Bounding an observable with 2-RDM conditions: one C–C π bond and one C–Cl σ bond of cis-dichloroethylene with its C3–Cl4 bond stretched to 2.90 Å

cis-dichloroethylene (C₂H₂Cl₂, SMILES Cl/C=C\Cl, with its heavy atoms numbered from the left), with its C3–Cl4 bond stretched from 1.71 to 2.90 Å. Bond lengths in Å: C2–C3 1.32. We keep 4 electrons in 4 localized RHF/6-31G orbitals, and freeze the other 44. Filled in the mean field: 1 = σ(C3–Cl4), 2 = π(C2–C3). Empty: 3 = π*(C2–C3), 4 = σ*(C3–Cl4).

H = Σ h_pq E_pq + ½ Σ (pq|rs)(E_pq E_rs − δ_qr E_ps), where E_pq = a_p†a_q + b_p†b_q, and a and b annihilate up and down electrons. Our bounds are for this finite model, defined by these rounded integrals, with h_pq = h_qp, (pq|rs) = (qp|rs) = (rs|pq) and all others zero. All energies are in millihartree.
h11 = −1276, h22 = −1434, h33 = −1124, h44 = −1284, h14 = −169, h23 = 96
(11|11) = 400, (11|22) = 238, (11|33) = 238, (11|44) = 362, (22|22) = 466, (22|33) = 468, (22|44) = 369, (33|33) = 492, (33|44) = 372, (44|44) = 483
(12|12) = 5, (13|13) = 6, (14|14) = 130, (23|23) = 144, (24|24) = 13, (34|34) = 15
(11|14) = −39, (11|23) = −47, (22|14) = 108, (22|23) = −6, (33|14) = 109, (33|23) = 12, (44|14) = 93, (44|23) = −94
(12|13) = −5, (12|24) = 8, (12|34) = −8, (13|24) = −8, (13|34) = 9, (14|23) = −40, (24|34) = −13

We want two-sided bounds on A = n1, the number of electrons in σ(C3–Cl4), in the lowest singlet. Which conditions matter for it? The variational 2-RDM (two-electron reduced density matrix) lower bound, or bootstrap, is a semidefinite program. Its unknowns are the one- and two-body moments (expectation values), and it minimizes ⟨H⟩ under conditions that the true state meets. The moments that it finds, the minimizer, need not be those of any state. They can be taken real, and averaged over spin rotations and the changes of orbitals' signs that leave H unchanged. We start with the sum rules ⟨N⟩ = 4, ⟨E_pq N⟩ = 4⟨E_pq⟩ and ⟨S²⟩ = 0, and with ⟨O†O⟩ ≥ 0 for every O that removes two electrons (the P condition), adds two (Q) or moves one (G). To bound A, we minimize ⟨A⟩ or ⟨−A⟩ instead, with the ceiling ⟨H⟩ ≤ −3680.52, which is just above the energy of the trial state. At each step we try further conditions, going on to larger ones, up to a limit, if none gains much. We shortlist them by their results, and from that list keep the cheapest that narrows the range at least half as much as the best. Tables also give the gain in the energy bound.

For orbital 1, say, α1 = a1†a1, β1 = b1†b1, α1′ = 1 − α1, n1 = E11, m1 = 2 − n1, and z1 and d1 project on zero and double occupation. A configuration lists the number of electrons in each orbital. We compare with a trial state, here the lowest singlet eigenvector, at −3680.531. Its main configurations, with their weights rounded down, are 2200 87.7%, 0202 5.6%, 2020 3.7%, 1201 1.6%, 1111 0.71%, 0022 0.26%. Numbers are computed in floating point unless they are called proved. Proved bounds are rounded outwards. Unproved energies and gains can be off by 1 in their last digit, as we round them so that they add up. Working uses the printed numbers, an expectation value given without working uses the unrounded moments, and a 0 may be a small number rounded.

The trial state has ⟨A⟩ = 1.8562. Adding λA to H, made Hermitian, would change its energy by λ⟨A⟩ − ½χλ² to second order, with χ = 1.12 per hartree. So actual states with a small extra energy g can shift ⟨A⟩ by about √(2χg). P, Q and G bound the energy by −3683.047, which is g = 2.527 below the ceiling, and that suggests a range of ±0.0752. Diagonalizing H + λA for all λ shows that actual singlet states within that g shift it by −0.0844 and +0.0658 at most.

Step 1. The range is 1.7685 to 1.9181, a width of 0.1496. We always look at the end that is further from the trial state's value. Here that is the lower end, the minimizer of ⟨A⟩. We show a few of the moments, rounded, in units of 10⁻⁴. We mostly pick ones that differ a lot from the trial state's, or that A or a test below depends on.
moment | meaning | trial state | minimizer
d3 | π*(C2–C3) doubly occupied | 411 | 449
m1 | holes in σ(C3–Cl4) | 1438 | 2315
n1 | electrons in σ(C3–Cl4) | 18562 | 17685
n4 | electrons in σ*(C3–Cl4) | 1441 | 2337
m2n3 | holes in π(C2–C3) times electrons in π*(C2–C3) | 1731 | 1909
E41 | an electron from σ(C3–Cl4) to σ*(C3–Cl4) | 1315 | 1612
E41² | a pair from σ(C3–Cl4) to σ*(C3–Cl4) | −4664 | −5761
Against the trial state, the minimizer changes the terms of H that move no electrons by +29.50. Among the others, it saves most on moving a pair from σ(C3–Cl4) to σ*(C3–Cl4) (−14.27), then an electron from σ(C3–Cl4) to σ*(C3–Cl4) (−9.28).

In the first two steps we search separately for broken equations ⟨[H, E_pq]⟩ = 0, and may reserve a numbered test for one of them, even if other kinds of test promise more. To find the other numbered tests, we scan thousands of simple inequalities at the minimizer, and pick a few that it breaks, favouring short ones with a large estimated gain.

(1) An eigenstate's energy doesn't change to first order when σ*(C3–Cl4) is rotated into σ(C3–Cl4), so ⟨[H, E14]⟩ = 0. We write out the commutator's largest terms, with the moments as plain numbers, and add the others last.
⟨[H, E14]⟩ = ⟨−132 E41² − 468 E41 + 66 m1n4 − 93 n4 + 208 m2 − 209 n3 + 222 E41m1 + …⟩ = −132(−0.5761) − 468(0.1612) + 66(0.4275) − 93(0.2337) + 208(0.1006) − 209(0.0984) + 222(−0.0824) + 2.07 ≈ −8.78, which is impossible.

(2) X = m2 − n3, or 2 less the electrons in π(C2–C3) and π*(C2–C3), takes integer values, so X² ≥ X.
⟨X⟩ = ⟨m2 − n3⟩ = 1006 − 984 = 22
⟨X²⟩ = ⟨m2 + n3 + 2 z2 + 2 d3 − 2 m2n3⟩ = 1006 + 984 + 2(465) + 2(449) − 2(1909) = 0
⟨½X(X − 1)⟩ = ½(0) − ½(22) = −11, which is impossible. The trial state gives 1.9.

Erdahl's T1 condition is ⟨O†O + OO†⟩ ≥ 0 for any sum O of products of three annihilators. The three-body terms cancel.
(3) This tests the amplitude for moving two electrons from σ(C3–Cl4) and π*(C2–C3) to π(C2–C3) and σ*(C3–Cl4) with the T1 operators u = a1b2a3, v = a2b3a4 and w = a2b2a4, writing (u,v) for ⟨u†v + vu†⟩.
(u,u) = ⟨α1β2α3 + α1′β2′α3′⟩ = ⟨α3 + α1′β2′ − α1′α3 − β2′α3⟩ = 492 + 138 − 111 − 462 = 57
(v,v) = ⟨α2β3α4 + α2′β3′α4′⟩ = ⟨α2′ − α2′β3 − α2′α4 + β3α4⟩ = 503 − 462 − 122 + 138 = 57
(w,w) = ⟨α2β2α4 + α2′β2′α4′⟩ = ⟨α4 + α2′β2′ − α2′α4 − β2′α4⟩ = 1169 + 465 − 122 − 140 = 1372
(u,v) = 0
(u,w) = ⟨a2†a4†a3a1⟩ = 289
(v,w) = ⟨−b3†b2α2′ + b3†b2α4⟩ = −(−80) + 162 = 242
For O = 6u + 5v − 2w, (O,O) = 36(57) + 25(57) + 4(1372) + 60(0) − 24(289) − 20(242) = −2811, which is impossible. The trial state gives 188.

Braces limit O to some orbitals. Three sets in braces give the orbitals for each of O's three factors. Doublet or quartet limits O to that spin. We can ask that a few orbitals have a positive reduced density matrix, with only the electron numbers and spins that the other orbitals can complete. Its higher moments are new unknowns, shared with any other condition on those orbitals. The Brillouin conditions are ⟨[H, E_pq]⟩ = 0, which holds in any eigenstate.
A condition's cost is its number of Lagrange multipliers: one for an equation or inequality, and r(r + 1)/2 for each spin block with r rows, which makes 424 for P, Q and G.
To search for good orbitals for a type of condition, we estimate the gains of many choices for the end that we look at, solve with up to three of the most promising, and list the best for that end. Other candidates may just take the orbitals of a numbered test. In all we solve with 15 conditions, and list 10.
condition | cost | energy gain | least ⟨A⟩ | greatest ⟨A⟩ | width
(1) alone | 1 | 0.000 | 1.7695 | 1.9174 | 0.1479
(2) for every choice of orbitals | 6 | 0.111 | 1.7700 | 1.9168 | 0.1468
Brillouin conditions | 6 | 0.000 | 1.7695 | 1.9173 | 0.1478
density matrix of {1,4} | 15 | 0.128 | 1.7706 | 1.9168 | 0.1462
density matrix of {2,3} | 15 | 0.111 | 1.7701 | 1.9168 | 0.1467
doublet T1 on {1}{1,4}{2,3} | 21 | 1.345 | 1.7988 | 1.9015 | 0.1027
T1 on {2}{1,4}{2,3} | 24 | 1.329 | 1.7986 | 1.9019 | 0.1033
(3) for every choice of orbitals | 24 | 0.969 | 1.7897 | 1.9097 | 0.1200
T1 on {1}{1,4}{2,3} | 24 | 1.345 | 1.7988 | 1.9015 | 0.1027
T1 on {2,3,4} | 37 | 0.282 | 1.7723 | 1.9141 | 0.1418
The Brillouin conditions close 0% of the energy gap, and 1% of the range. We keep doublet T1 on {1}{1,4}{2,3}.

Step 2. We look at the lower end, the minimizer of ⟨A⟩.
moment | meaning | trial state | minimizer
n1 | electrons in σ(C3–Cl4) | 18562 | 17988
n4 | electrons in σ*(C3–Cl4) | 1441 | 2042
m1n4 | holes in σ(C3–Cl4) times electrons in σ*(C3–Cl4) | 2635 | 3686
m2n3 | holes in π(C2–C3) times electrons in π*(C2–C3) | 1731 | 1826
E41² | a pair from σ(C3–Cl4) to σ*(C3–Cl4) | −4664 | −5378

(4) X = α2′ + β2′ − α3 takes integer values, so X(X − 1) ≥ 0.
⟨½X(X − 1)⟩ = ⟨α3 + α2′β2′ − α2′α3 − β2′α3⟩ = 479 + 430 − 469 − 444 = −4, which is impossible. The trial state gives 1.7.

T2 is like T1, but for products of a creator followed by two annihilators.
(5) This tests the amplitude for moving a pair from σ(C3–Cl4) to π(C2–C3) with the T2 operators u = b2†a1a4 and v = b1†a2a4.
(u,u) = ⟨α1β2′α4 + α1′β2α4′⟩ = ⟨α1′ − α1′β2′ − α1′α4 + β2′α4⟩ = 1006 − 82 − 996 + 68 = −4, which is already impossible
(v,v) = ⟨β1′α2α4 + β1α2′α4′⟩ = ⟨α2′ − β1′α2′ + β1′α4 − α2′α4⟩ = 494 − 82 + 847 − 59 = 1200
(u,v) = ⟨−a2†b2†b1a1⟩ = −109
For O = 16u + v, (O,O) = 256(−4) + 1200 + 32(−109) = −3312, which is impossible. The trial state gives 218.

A triangle inequality says that the probabilities of an occupation pattern on three spin orbitals and of its opposite have a nonnegative sum.
We solve with 25 conditions, and list 10. From a long list like this one we also drop some at random, but never the best of all for that end.
condition | cost | energy gain | least ⟨A⟩ | greatest ⟨A⟩ | width
(5) with any coefficients | 3 | 0.233 | 1.8053 | 1.8978 | 0.0925
Brillouin conditions | 6 | 0.000 | 1.7996 | 1.9012 | 0.1016
(4) for every choice of orbitals | 12 | 0.060 | 1.8007 | 1.9007 | 0.1000
density matrix of {2,3} | 15 | 0.127 | 1.8022 | 1.8991 | 0.0969
T1 on {1,2,3} | 37 | 0.380 | 1.8087 | 1.8941 | 0.0854
T2 on {1,2}†{4}{1,2} | 46 | 0.240 | 1.8053 | 1.8974 | 0.0921
quartet T2 on {1,2,3,4}†{1,4}{2,4} | 78 | 0.637 | 1.8164 | 1.8874 | 0.0710
density matrix of {2,3,4} | 78 | 0.577 | 1.8158 | 1.8897 | 0.0739
all triangle inequalities | 112 | 0.060 | 1.8007 | 1.9007 | 0.1000
T2 on {2,3,4}†{1}{1,2,4} | 141 | 0.328 | 1.8078 | 1.8954 | 0.0876
We keep T1 on {1,2,3}.

Step 3. We look at the lower end, the minimizer of ⟨A⟩.
moment | meaning | trial state | minimizer
m1 | holes in σ(C3–Cl4) | 1438 | 1913
n1 | electrons in σ(C3–Cl4) | 18562 | 18087
n4 | electrons in σ*(C3–Cl4) | 1441 | 1919
m1n4 | holes in σ(C3–Cl4) times electrons in σ*(C3–Cl4) | 2635 | 3483
E41² | a pair from σ(C3–Cl4) to σ*(C3–Cl4) | −4664 | −5269

(6) This tests the amplitude for moving an electron from σ(C3–Cl4) to σ*(C3–Cl4) with the T1 operators u = a1b1a4 and v = a1a4b4.
(u,u) = ⟨α1β1α4 + α1′β1′α4′⟩ = ⟨α4 + α1′β1′ − α1′α4 − β1′α4⟩ = 959 + 786 − 941 − 800 = 4
(v,v) = ⟨α1α4β4 + α1′α4′β4′⟩ = ⟨α1′ − α1′α4 − α1′β4 + α4β4⟩ = 956 − 941 − 800 + 789 = 4
(u,v) = ⟨b4†b1α1′ − b4†b1α4⟩ = −327 − (−319) = −8
For O = u + v, (O,O) = 4 + 4 + 2(−8) = −8, which is impossible. The trial state gives 3.4.

T2′ extends T2 by letting each of its two squares add its own single annihilators, on any of the same orbitals, to O.
We solve with 16 conditions, and list 9.
condition | cost | energy gain | least ⟨A⟩ | greatest ⟨A⟩ | width
T1 on {1,4} | 3 | 0.028 | 1.8099 | 1.8937 | 0.0838
(6) for every choice of orbitals | 6 | 0.027 | 1.8099 | 1.8938 | 0.0839
Brillouin conditions | 6 | 0.001 | 1.8096 | 1.8939 | 0.0843
T2 on {1,4}†{3}{2,3} | 24 | 0.094 | 1.8117 | 1.8921 | 0.0804
T1 on {1,2,4} | 37 | 0.084 | 1.8114 | 1.8922 | 0.0808
quartet T2 on {1,2,3,4}†{1,4}{3,4} | 78 | 0.210 | 1.8149 | 1.8885 | 0.0736
T2′ on {1,2} | 81 | 0.000 | 1.8087 | 1.8941 | 0.0854
T1 on {1,3}{3,4}{1,2,3} | 101 | 0.221 | 1.8156 | 1.8889 | 0.0733
all of T1 | 220 | 0.340 | 1.8214 | 1.8856 | 0.0642
We keep quartet T2 on {1,2,3,4}†{1,4}{3,4}.

Step 4. We look at the lower end, the minimizer of ⟨A⟩.
moment | meaning | trial state | minimizer
m1 | holes in σ(C3–Cl4) | 1438 | 1851
n1 | electrons in σ(C3–Cl4) | 18562 | 18149
n4 | electrons in σ*(C3–Cl4) | 1441 | 1856
m1n4 | holes in σ(C3–Cl4) times electrons in σ*(C3–Cl4) | 2635 | 3374
E41² | a pair from σ(C3–Cl4) to σ*(C3–Cl4) | −4664 | −5196

(7) This tests the amplitude for moving an electron from π(C2–C3) to π*(C2–C3) with the T1 operators u = a1a2b3, v = a1a4b4 and w = a1a3b3.
(u,u) = ⟨α1α2β3 + α1′α2′β3′⟩ = ⟨β3 + α1′α2′ − α1′β3 − α2′β3⟩ = 470 + 23 − 47 − 429 = 17
(v,v) = ⟨α1α4β4 + α1′α4′β4′⟩ = ⟨α1′ − α1′α4 − α1′β4 + α4β4⟩ = 926 − 912 − 776 + 764 = 2
(w,w) = ⟨α1α3β3 + α1′α3′β3′⟩ = ⟨α1′ − α1′α3 − α1′β3 + α3β3⟩ = 926 − 37 − 47 + 416 = 1258
(u,v) = ⟨a4†b4†b3a2⟩ = 2
(u,w) = ⟨−a3†a2α1′ + a3†a2β3⟩ = −69 + (−72) = −141
(v,w) = ⟨a4†b4†b3a3⟩ = 40
For O = 7u − 6v + w, (O,O) = 49(17) + 36(2) + 1258 − 84(2) + 14(−141) − 12(40) = −459, which is impossible. The trial state gives 118.

We solve with 17 conditions, and list 10.
condition | cost | energy gain | least ⟨A⟩ | greatest ⟨A⟩ | width
Brillouin conditions | 6 | 0.002 | 1.8157 | 1.8883 | 0.0726
(7) with any coefficients | 6 | 0.005 | 1.8151 | 1.8884 | 0.0733
quartet T1 | 10 | 0.000 | 1.8149 | 1.8885 | 0.0736
(7) for every choice of orbitals | 24 | 0.005 | 1.8151 | 1.8884 | 0.0733
doublet T1 on {1,4}{2,3}{2,3} | 36 | 0.049 | 1.8183 | 1.8878 | 0.0695
quartet T2 on {2,3}†{1,3,4}{2,3,4} | 78 | 0.049 | 1.8183 | 1.8878 | 0.0695
density matrix of {2,3,4} | 78 | 0.135 | 1.8206 | 1.8852 | 0.0646
all triangle inequalities | 112 | 0.000 | 1.8149 | 1.8885 | 0.0736
all of T1 | 220 | 0.130 | 1.8214 | 1.8856 | 0.0642
density matrices of {1,2,3}, {1,2,4} and {2,3,4} | 234 | 0.245 | 1.8261 | 1.8819 | 0.0558
We keep the density matrix of {2,3,4}.

Step 5. We look at the lower end, the minimizer of ⟨A⟩.
moment | meaning | trial state | minimizer
m1 | holes in σ(C3–Cl4) | 1438 | 1794
n1 | electrons in σ(C3–Cl4) | 18562 | 18206
n4 | electrons in σ*(C3–Cl4) | 1441 | 1799
m1n4 | holes in σ(C3–Cl4) times electrons in σ*(C3–Cl4) | 2635 | 3269
E41² | a pair from σ(C3–Cl4) to σ*(C3–Cl4) | −4664 | −5121

(8) This tests the amplitude for moving an electron from σ(C3–Cl4) to σ*(C3–Cl4) with the T1 operators u = a2b2a3, v = b1a3a4 and w = a3a4b4.
(u,u) = ⟨α2β2α3 + α2′β2′α3′⟩ = ⟨α3 + α2′β2′ − α2′α3 − β2′α3⟩ = 467 + 413 − 452 − 426 = 2
(v,v) = ⟨β1α3α4 + β1′α3′α4′⟩ = ⟨β1′ − β1′α3 − β1′α4 + α3α4⟩ = 897 − 56 − 752 + 31 = 120
(w,w) = ⟨α3α4β4 + α3′α4′β4′⟩ = ⟨1 − α3 − α4 − β4 + α3α4 + α3β4 + α4β4⟩ = 10000 − 467 − 900 − 900 + 31 + 70 + 740 = 8574
(u,v) = ⟨a4†b1†b2a2⟩ = 8
(u,w) = ⟨a4†b4†b2a2⟩ = −120
(v,w) = ⟨−b4†b1 + b4†b1α3 + b4†b1α4⟩ = −733 + 34 + (−303) = −1002
For O = 9u + 8v + w, (O,O) = 81(2) + 64(120) + 8574 + 144(8) + 18(−120) + 16(−1002) = −624, which is impossible. The trial state gives 392.

We solve with 21 conditions, and list 10.
condition | cost | energy gain | least ⟨A⟩ | greatest ⟨A⟩ | width
Brillouin conditions | 6 | 0.001 | 1.8212 | 1.8849 | 0.0637
(8) with any coefficients | 6 | 0.013 | 1.8212 | 1.8848 | 0.0636
density matrix of {1,2} | 15 | 0.000 | 1.8206 | 1.8852 | 0.0646
T2 on {1,2} | 39 | 0.000 | 1.8206 | 1.8852 | 0.0646
T2′ on {1,2} | 81 | 0.000 | 1.8206 | 1.8852 | 0.0646
quartet T2 on {2,3,4}†{1,3,4}{2,3,4} | 171 | 0.056 | 1.8243 | 1.8841 | 0.0598
all of T1 | 220 | 0.099 | 1.8261 | 1.8827 | 0.0566
T2 on {1,2,4} | 423 | 0.022 | 1.8213 | 1.8845 | 0.0632
T2′ on {1,2,4} | 606 | 0.022 | 1.8213 | 1.8845 | 0.0632
T2 on {1,2,3,4}†{1,4}{1,2,3,4} | 1386 | 0.264 | 1.8341 | 1.8759 | 0.0418
We keep T2 on {1,2,3,4}†{1,4}{1,2,3,4}.

For comparison, we add whole conditions to P, Q and G in place of ours.
condition | cost | energy gap | width | width with the Brillouin conditions too
all of T1 | 220 | 0.451 | 0.0643 | 0.0634
all of T2′ | 2928 | 0.124 | 0.0349 | 0.0344

For the conditions that we kept, the Lagrange multipliers write A and −A as constants plus terms with nonnegative expectation values (sum-of-squares certificates, too long to print). Rounding them and the trial state, checking in exact arithmetic and rounding the result outwards proves 1.8341 ≤ ⟨A⟩ ≤ 1.8760.